Is there a gap in the truncated ν = 1/3 Haldane pseudopotential on a thin cylinder?

Spinless fermions fill an infinite row of Landau orbitals, at any filling, with H = Σ(nᵢnᵢ₊₂ + κqᵢ†qᵢ), qᵢ = cᵢ₊₁cᵢ₊₂ − λcᵢcᵢ₊₃, κ = 4 and λ = 1/2. Each nᵢnᵢ₊₂ is shared equally by the two four-site terms that contain it. In occupation numbers H = Σhᵢ, where hᵢ acts on 4 consecutive sites as 5P₁ + (1/2)P₂ + (9/2)P₃ + (3/2)P₄ + 6P₅, with orthogonal projectors on
P₁: 2|0110⟩ − |1001⟩
P₂: the span of |0101⟩, |1010⟩
P₃: the span of |0111⟩, |1110⟩
P₄: the span of |1011⟩, |1101⟩
P₅: |1111⟩
Bound Δ, the infimum of the positive spectrum over all finite defects and domain walls between zero-energy states.

All bounds are rounded outwards (lower ones down, upper ones up). The percentage width comes from the printed bounds, as does the percentage after “at least”, which is rounded down.

The moves conserve the count N(1). Up to period 3, the repeating pattern on which no term acts is 0.

Upper bounds. H maps a finite defect in such patterns only to other shapes and positions of it, and any positive level among these is at least Δ. A search of hundreds of defects for low levels gave these examples:
- …000 11 000… and …000 1001 000… form a closed class, which stays in place. On it H = [[4,−2], [−2,1]]. Here there is 1 zero mode, and the next level is 5.
- …000 1011 000…, …000 11001 000… and …000 100101 000… form a closed class, which stays in place. On it H = [[6,−2,0], [−2,5,−2], [0,−2,2]]. Here the lowest level is at most 0.8245, a root of x³ − 13x² + 44x − 28.
- …000 1100011 000…, …000 10010011 000…, …000 11001001 000…, …000 10001101 000…, …000 10110001 000… and …000 100101001 000… form a closed class, which stays in place. On it H = [[8,−2,−2,0,0,0], [−2,6,0,−2,0,−2], [−2,0,6,0,−2,−2], [0,−2,0,6,0,0], [0,0,−2,0,6,0], [0,−2,−2,0,0,3]]. Here the lowest level is at most 0.689681, a root of x⁴ − 23x³ + 172x² − 456x + 240.

On 5 sites, h₁+h₂ splits the strings on which it acts into connected classes:
00101 (and 1 more with this spectrum): 1/2
00110 01001 (and 1 more with this spectrum): [[4,−2], [−2,1]], eigenvalues 0, 5
00111 (and 1 more with this spectrum): 9/2
01010 (and 1 more with this spectrum): 1
01011 (and 1 more with this spectrum): 2
01101 10011 (and 1 more with this spectrum): [[11,−4], [−4,2]]/2, characteristic polynomial 2x² − 13x + 3, eigenvalues (13 − √145)/4, (13 + √145)/4
01110: 9
01111 (and 1 more with this spectrum): 21/2
10111 (and 1 more with this spectrum): 6
11011: 3
11111: 12

On 7 sites, h₁+h₂+h₃+h₄ has these lowest classes:
0000101 (and 3 more with this spectrum): 1/2
0001010 (and 2 more with this spectrum): 1
0001011 (and 3 more with this spectrum): 2
0001101 0010011 (and 1 more with this spectrum): [[11,−4], [−4,2]]/2, characteristic polynomial 2x² − 13x + 3, eigenvalues (13 − √145)/4, (13 + √145)/4
0010101 (and 1 more with this spectrum): 3/2
0010110 0011001 0100101 (and 1 more with this spectrum): [[12,−4,0], [−4,10,−4], [0,−4,3]]/2, characteristic polynomial 2x³ − 25x² + 77x − 30, eigenvalues 0.454, 4.22, 7.82
0011010 0100110 0101001 (and 1 more with this spectrum): [[6,−2,0], [−2,5,−2], [0,−2,2]], characteristic polynomial x³ − 13x² + 44x − 28, eigenvalues 0.824, 4.33, 7.85
0101011 (and 1 more with this spectrum): 3
0101101 0110011 1001011 (and 1 more with this spectrum): [[15,−4,0], [−4,10,−4], [0,−4,6]]/2, characteristic polynomial 2x³ − 31x² + 134x − 141, eigenvalues 1.56, 5.15, 8.79
0110101 1001101 1010011 (and 1 more with this spectrum): [[13,−4,0], [−4,13,−4], [0,−4,3]]/2, characteristic polynomial 8x³ − 116x² + 430x − 251, eigenvalues 0.715, 4.99, 8.79

A short certificate, checked exactly, is M = 0.14{h₁,h₂} + 0.36{h₂,h₃} + 0.36{h₃,h₄} + 0.14{h₄,h₅} + 0.5{h₁,h₃} + 0.5{h₃,h₅} + 0.5{h₁,h₄} + 0.5{h₂,h₅} + {h₁,h₅} + ΣᵢΣ_P aᵢ(P) g(P) Pᵢ ≥ 0, where h = Σg(P) P:
projector | g | a₁, a₂, a₃, a₄, a₅ | g − Σa
P₁ | 5 | 1, 1.1, 0.4, 1.1, 0.99 | 0.41
P₂ | 1/2 | 0.01, 0.08, −0.1, 0.08, 0.02 | 0.41
P₃ | 9/2 | 3.4, −1.9, 1.2, −1.9, 3.29 | 0.41
P₄ | 3/2 | 0.15, 0.55, −0.3, 0.55, 0.14 | 0.41
P₅ | 6 | 7.4, −5.4, 1.6, −5.4, 7.39 | 0.41
The anticommutators have total weight 1 at each distance up to 4, as in H², and farther terms commute and have products ≥ 0. So the translates of M add up to at most H² − 0.41H, and Δ ≥ 0.41.

Lower bounds. Let εₘ be the least nonzero level of m consecutive terms with open ends. Terms more than 3 apart commute, so their products are ≥ 0, and ‖h‖ ≤ 6. Squaring the block and adding its translates, as Knabe did, then gives Δ ≥ (mεₘ − 3² × 6)/(m − 3), which no length below makes positive. More flexibly, a semidefinite program makes Σᵢⱼhᵢhⱼ/(m − |i − j|) − γΣhᵢ/m + Y⊗1 − 1⊗Y ≥ 0 on the block, where Y acts on the excited states of m − 1 terms, within each class of strings that they connect. Over all translates Y cancels and only distant products are missing, so H² ≥ γH and Δ ≥ γ.
m | largest matrix | εₘ ≥ | in the class of | unknowns in Y | γ | seconds
4 | 3 | 0.2396 | 0001101 | 58 | 0.407 | 0.3
5 | 6 | 0.1948 | 01100011 | 138 | 0.606 | 0.6
6 | 6 | 0.1948 | 001100011 | 327 | 0.672 | 1
7 | 10 | 0.1948 | 0001100011 | 760 | 0.675 | 4
8 | 10 | 0.1948 | 00001100011 | 1756 | 0.689680 | 9.5
9 | 20 | 0.1948 | 000001100011 | – | not run | 2

What mattered at m = 8. Each version of that inequality is limited by a worst block state (uncertified), whose products at distance 0, 1, … add up to about the best γ, in units of its energy. With Y = 0 it has 36, 13, ≈0, 1, 1, ≈0, 13, 36% of its energy on successive terms (averaged over degenerate states), whereas Y forces equal shares.
version | % of its energy in the leading parts of h | products by distance | γ
Y = 0 | P₄: 72, P₁: 28 | 2.486, −2.406, ≈0, −0.254, ≈0, ≈0, ≈0, ≈0 | none
no products beyond distance 3 | P₂: 76, P₄: 14, P₁: 10 | 1.086, 0.201, −0.284, −0.494 | 0.508
full | P₂: 82, P₄: 11, P₁: 7 | 0.943, 0.210, −0.201, −0.266, ≈0, 0.003, ≈0, ≈0 | 0.689680

So 0.689680 ≤ Δ ≤ 0.689681, a width of under 0.001% of the upper bound. The level ε₉ ≤ 0.1949, with 39, 11, ≈0, ≈0, 1, ≈0, ≈0, 11, 39% (100% in all before rounding) of its energy on successive terms (averaged over its degenerate states), lies at least 71% below Δ: the ends put it inside the bulk gap.